Josephson-coupled rotors on a graph of five sites and five bonds

Each site has an angle θᵢ of period 2π, with Lᵢ = −i∂/∂θᵢ and θᵢⱼ = θᵢ − θⱼ. Enclose the lowest eigenvalue E₀ of
  (a) H = 2L₁² + L₂² + 2L₃² + L₄² + L₅² − 16 cos θ₁₂ − 16 cos θ₂₃ − 40 cos θ₂₄ − 40 cos θ₂₅ − 16 cos θ₄₅
  (b) H = L₁² + L₂² + L₃² + L₄² + L₅² − 40 cos θ₁₂ − 40 cos θ₂₃ − 40 cos θ₂₄ − 40 cos θ₂₅ − 6 cos θ₄₅
  (c) H = 2L₁² + L₂² + 2L₃² + L₄² + L₅² − 60 cos θ₁₂ − 60 cos θ₂₃ − 16 cos θ₂₄ − 16 cos θ₂₅ − 16 cos θ₄₅
  (d) H = 2L₁² + L₂² + 2L₃² + L₄² + L₅² − 60 cos θ₁₂ − 60 cos θ₂₃ − 30 cos θ₂₄ − 30 cos θ₂₅ − 30 cos θ₄₅

Bounds are rounded outwards (lower ones down, upper ones up). Percentages come from the rounded numbers as printed.

(a) For positive ψ, the least value of Hψ/ψ is a lower bound (Barta). Take ln ψ = cos θ₁₂ + cos θ₂₃ + 2 cos θ₂₄ + 2 cos θ₂₅ + cos θ₄₅. With aᵢⱼ for its coefficients and sᵢ = Σⱼ aᵢⱼ, Lᵢ²ψ/ψ = Σⱼ aᵢⱼ cos θᵢⱼ − (Σⱼ aᵢⱼ sin θᵢⱼ)², and by Cauchy–Schwarz the square is at most sᵢΣⱼ aᵢⱼ sin²θᵢⱼ. The sites have s = 1, 6, 1, 3, 3. For H = Σ CᵢLᵢ² − Σ Jᵢⱼ cos θᵢⱼ, a bond with cosine c then contributes at least −aᵢⱼ(Cᵢsᵢ + Cⱼsⱼ)(1 − c²) − [Jᵢⱼ − aᵢⱼ(Cᵢ + Cⱼ)]c:
  1–2, 2–3: −8(1 − c²) − 13c ≥ −425/32, at c = 13/16
  2–4, 2–5: −18(1 − c²) − 36c ≥ −36, at c = 1
  4–5: −6(1 − c²) − 14c ≥ −14, at c = 1
Adding the minima, E₀ ≥ −1801/16 = −112.5625.

For an upper bound, take cos⁶(θ₁₂/2) cos⁶(θ₂₃/2) cos¹⁴(θ₂₄/2) cos¹⁴(θ₂₅/2). These bonds form a tree, so their angles are independent. A power n has ⟨cos θ⟩ = n/(n + 1), and adds n²/(8n − 4) to ⟨L²⟩ at each end. A bond outside the tree has the product of these means along its path, as the sines average to 0. So ⟨H⟩ = 3·(9/11) + 3·(9/11) + 2·(49/27) + 2·(49/27) − 16·(6/7) − 16·(6/7) − 40·(14/15) − 40·(14/15) − 16·(14/15)·(14/15) ≤ −103.8646.

Hence −112.5625 ≤ E₀ ≤ −103.8646, a gap of 36% of the trial energy's height above the classical minimum (128 − 103.8646 = 24.1354).

(b) Take ln ψ = 2 cos θ₁₂ + 2 cos θ₂₃ + 2 cos θ₂₄ + 2 cos θ₂₅ + (1/2) cos θ₄₅. The sites have s = 2, 8, 2, 5/2, 5/2. The bonds give
  1–2, 2–3: −20(1 − c²) − 36c ≥ −181/5, at c = 9/10
  2–4, 2–5: −21(1 − c²) − 36c ≥ −255/7, at c = 6/7
  4–5: −(5/2)(1 − c²) − 5c ≥ −5, at c = 1
Adding the minima, E₀ ≥ −5259/35 ≥ −150.2572.

For an upper bound, take cos¹²(θ₁₂/2) cos¹²(θ₂₃/2) cos¹²(θ₂₄/2) cos¹²(θ₂₅/2). So ⟨H⟩ = 2·(36/23) + 2·(36/23) + 2·(36/23) + 2·(36/23) − 40·(12/13) − 40·(12/13) − 40·(12/13) − 40·(12/13) − 6·(12/13)·(12/13) ≤ −140.2829.

Hence −150.2572 ≤ E₀ ≤ −140.2829, a gap of 39% of the trial energy's height above the classical minimum (166 − 140.2829 = 25.7171).

(c) Take ln ψ = (5/2) cos θ₁₂ + (5/2) cos θ₂₃ + (1/2) cos θ₂₄ + cos θ₂₅ + (3/2) cos θ₄₅. The sites have s = 5/2, 13/2, 5/2, 2, 5/2. The bonds give
  1–2, 2–3: −(115/4)(1 − c²) − (105/2)c ≥ −2425/46, at c = 21/23
  2–4: −(17/4)(1 − c²) − 15c ≥ −15, at c = 1
  2–5: −9(1 − c²) − 14c ≥ −130/9, at c = 7/9
  4–5: −(27/4)(1 − c²) − 13c ≥ −1405/108, at c = 26/27
Adding the minima, E₀ ≥ −147.8885.

For an upper bound, take cos¹²(θ₁₂/2) cos¹²(θ₂₃/2) cos¹⁰(θ₂₄/2) cos¹⁰(θ₂₅/2). So ⟨H⟩ = 3·(36/23) + 3·(36/23) + 2·(25/19) + 2·(25/19) − 60·(12/13) − 60·(12/13) − 16·(10/11) − 16·(10/11) − 16·(10/11)·(10/11) ≤ −138.4288.

Hence −147.8885 ≤ E₀ ≤ −138.4288, a gap of 32% of the trial energy's height above the classical minimum (168 − 138.4288 = 29.5712).

(d) Take ln ψ = (5/2) cos θ₁₂ + (5/2) cos θ₂₃ + cos θ₂₄ + cos θ₂₅ + 2 cos θ₄₅. The sites have s = 5/2, 7, 5/2, 3, 3. The bonds give
  1–2, 2–3: −30(1 − c²) − (105/2)c ≥ −1695/32, at c = 7/8
  2–4, 2–5: −10(1 − c²) − 28c ≥ −28, at c = 1
  4–5: −12(1 − c²) − 26c ≥ −26, at c = 1
Adding the minima, E₀ ≥ −3007/16 = −187.9375.

For an upper bound, take cos¹²(θ₁₂/2) cos¹²(θ₂₃/2) cos¹⁴(θ₂₄/2) cos¹⁴(θ₂₅/2). So ⟨H⟩ = 3·(36/23) + 3·(36/23) + 2·(49/27) + 2·(49/27) − 60·(12/13) − 60·(12/13) − 30·(14/15) − 30·(14/15) − 30·(14/15)·(14/15) ≤ −176.2520.

Hence −187.9375 ≤ E₀ ≤ −176.2520, a gap of 35% of the trial energy's height above the classical minimum (210 − 176.252 = 33.748).